Ground-state bootstrap of two coupled Kerr oscillators with two-photon driving

Bosonic modes a and b have, with no cut-off on the number of quanta,
  H = a†²a² + 2a†a − 0.25(a†² + a²) + b†²b² + 2b†b − 0.25(b†² + b²) − 0.25(a†b + b†a) − 0.5a†b†ab.
Bound its lowest eigenvalue E₀ on both sides.

Bounds, including derived ones, are rounded outwards (lower ones down, upper ones up). Widths and growth factors come from the printed numbers, and keep two significant digits.

Means are taken in a ground state, averaged over (a, b) → (−a, −b), (a, b) → (b, a) and complex conjugation, so they are real. The equations of motion are
  [a, H] = 2a†a² − 0.5b†ab − 0.5a† + 2a − 0.25b
  [b, H] = −0.5a†ab + 2b†b² − 0.25a − 0.5b† + 2b
Stationarity, ⟨[O, H]⟩ = 0, gives
  O = a²: 4⟨a†a³⟩ − ⟨b†a²b⟩ + 6⟨a²⟩ − ⟨a†a⟩ − 0.5⟨ab⟩ − 0.5 = 0
  O = ab: 1.5⟨a†a²b⟩ + 1.5⟨b†ab²⟩ − 0.25⟨a²⟩ + 3.5⟨ab⟩ − ⟨b†a⟩ − 0.25⟨b²⟩ = 0
  O = b²: −⟨a†ab²⟩ + 4⟨b†b³⟩ − 0.5⟨ab⟩ + 6⟨b²⟩ − ⟨b†b⟩ − 0.5 = 0
No operator lowers the ground energy, so ⟨O†[H, O]⟩ ≥ 0:
  O = a: −2⟨a†²a²⟩ + 0.5⟨a†b†ab⟩ + 0.5⟨a²⟩ − 2⟨a†a⟩ + 0.25⟨b†a⟩ ≥ 0
  O = a†: 2⟨a†²a²⟩ − 0.5⟨a†b†ab⟩ − 0.5⟨a²⟩ + 6⟨a†a⟩ − 0.25⟨b†a⟩ − 0.5⟨b†b⟩ + 2 ≥ 0
  O = a†a: ⟨a²⟩ + 0.25⟨b†a⟩ ≥ 0
  O = a†b: 2.5⟨a†²b†a²b⟩ − 2.5⟨a†b†²ab²⟩ + 0.25⟨a†b†a²⟩ − 0.5⟨b†a²b⟩ + 0.5⟨a†ab²⟩ + 5⟨a†b†ab⟩ − 0.25⟨b†²ab⟩ − 2.5⟨b†²b²⟩ + 0.25⟨b†a⟩ + 0.5⟨b²⟩ ≥ 0

For a short certificate, H equals −0.053 + Σ v†Gv, where the positive pivots of G's Gaussian elimination show that it is a sum of squares:
  v = (b², a², b†b, a†a, 1), G = [0.747, 0, 0, 0, −0.0772; 0, 0.747, 0, 0, −0.0772; 0, 0, 0.253, −0.25, 0.000105; 0, 0, −0.25, 0.253, 0.000105; −0.0772, −0.0772, 0.000105, 0.000105, 0.01742], pivots ≈ 0.75, 0.75, 0.25, 0.0060, 0.0015
    v†Gv = a†²a² − 0.5a†b†ab + b†²b² − 0.0772(a†² + a²) + 0.25321a†a − 0.0772(b†² + b²) + 0.25321b†b + 0.01742
  v = (b, a, b†, a†), G = [1.729, −0.2526, −0.1728, 0; −0.2526, 1.729, 0, −0.1728; −0.1728, 0, 0.01779, 0.0026; 0, −0.1728, 0.0026, 0.01779], pivots ≈ 1.7, 1.7, 1.4×10⁻⁴, 1.4×10⁻⁴
    v†Gv = −0.1728(a†² + a²) + 1.74679a†a − 0.25(a†b + b†a) − 0.1728(b†² + b²) + 1.74679b†b + 0.03558
So E₀ ≥ −0.053.

By themselves, squares O†O with O above degree 2 add nothing, since their leading terms can't cancel. They count in the rows that impose both ⟨O†O⟩ ≥ 0 and ⟨O†[H, O]⟩ ≥ 0. The table has the least and greatest ⟨H⟩ that the constraints allow, for all O up to a degree, from exactly checked semidefinite duals. The width between them is relative to 0.0423, the best upper bound's gain over the best coherent state, whose energy is about 0.

constraints | free moments | lower | upper | width | seconds
squares only | 15 | −0.04250 | none | — | 0.05
both, degree 2 | 21 | −0.04247 | −0.04182 | 0.015 | 0.09
both, degree 3 | 44 | −0.0423284921 | −0.042328476 | 3.8×10⁻⁷ | 0.3

A trial state with 30 oscillator states a mode gives E₀ ≤ −0.0423284917. With constraints left out at degree 3, and a looser tolerance that alone can cost up to 5×10⁻¹⁰, each bound's distance from the opposite end of the best interval, [−0.0423284921, −0.0423284917], grows by the factor in brackets:

restriction | lower | upper
O above degree 2 only annihilates | −0.042358 (×74000) | −0.04200 (×20000)
O above degree 2 has at most one creation operator | −0.042328526 (×86) | −0.04200 (×20000)
no O above degree 2 mixes modes | −0.0423301 (×4000) | −0.042317 (×710)
⟨O†[H, O]⟩ ≥ 0 only to degree 2, stationarity kept | −0.0423284923 (×1.5) | −0.04200 (×20000)
⟨O†O⟩ only to degree 2 | −0.042410 (×2.0×10⁵) | −0.042296 (×2000)

With ⟨H⟩ at most the trial state's energy, the constraints bound other means, beside uncertified values.

mean of | certified at degree 3 | an optimum with squares only
a†a | [0.007331, 0.007334] | 0.0074
a†²a² | [0.007239, 0.007241] | 0.0074
a†² + a² | [0.16995, 0.16996] | 0.17
a†b + b†a | [0.004182, 0.004184] | 0.0043
a†b† + ab | [0.02495, 0.02496] | 0.025
a†b†ab | [0.0002309, 0.0002312] | 0.00047

The vacuum gives E₀ ≤ 0. On the Fock states |0, 0⟩, |0, 2⟩, |1, 1⟩, |2, 0⟩,
  H = [0, −0.25√2, 0, −0.25√2; −0.25√2, 6, −0.25√2, 0; 0, −0.25√2, 3.5, −0.25√2; −0.25√2, 0, −0.25√2, 6],
and the vector (1, 0.06, 0.01, 0.06) gives E₀ ≤ −0.04184. The variance of i(a† − a) is in [0.8447, 0.8448], below the vacuum's 1. The covariance of a†a and b†b is positive, in [0.0001771, 0.0001775].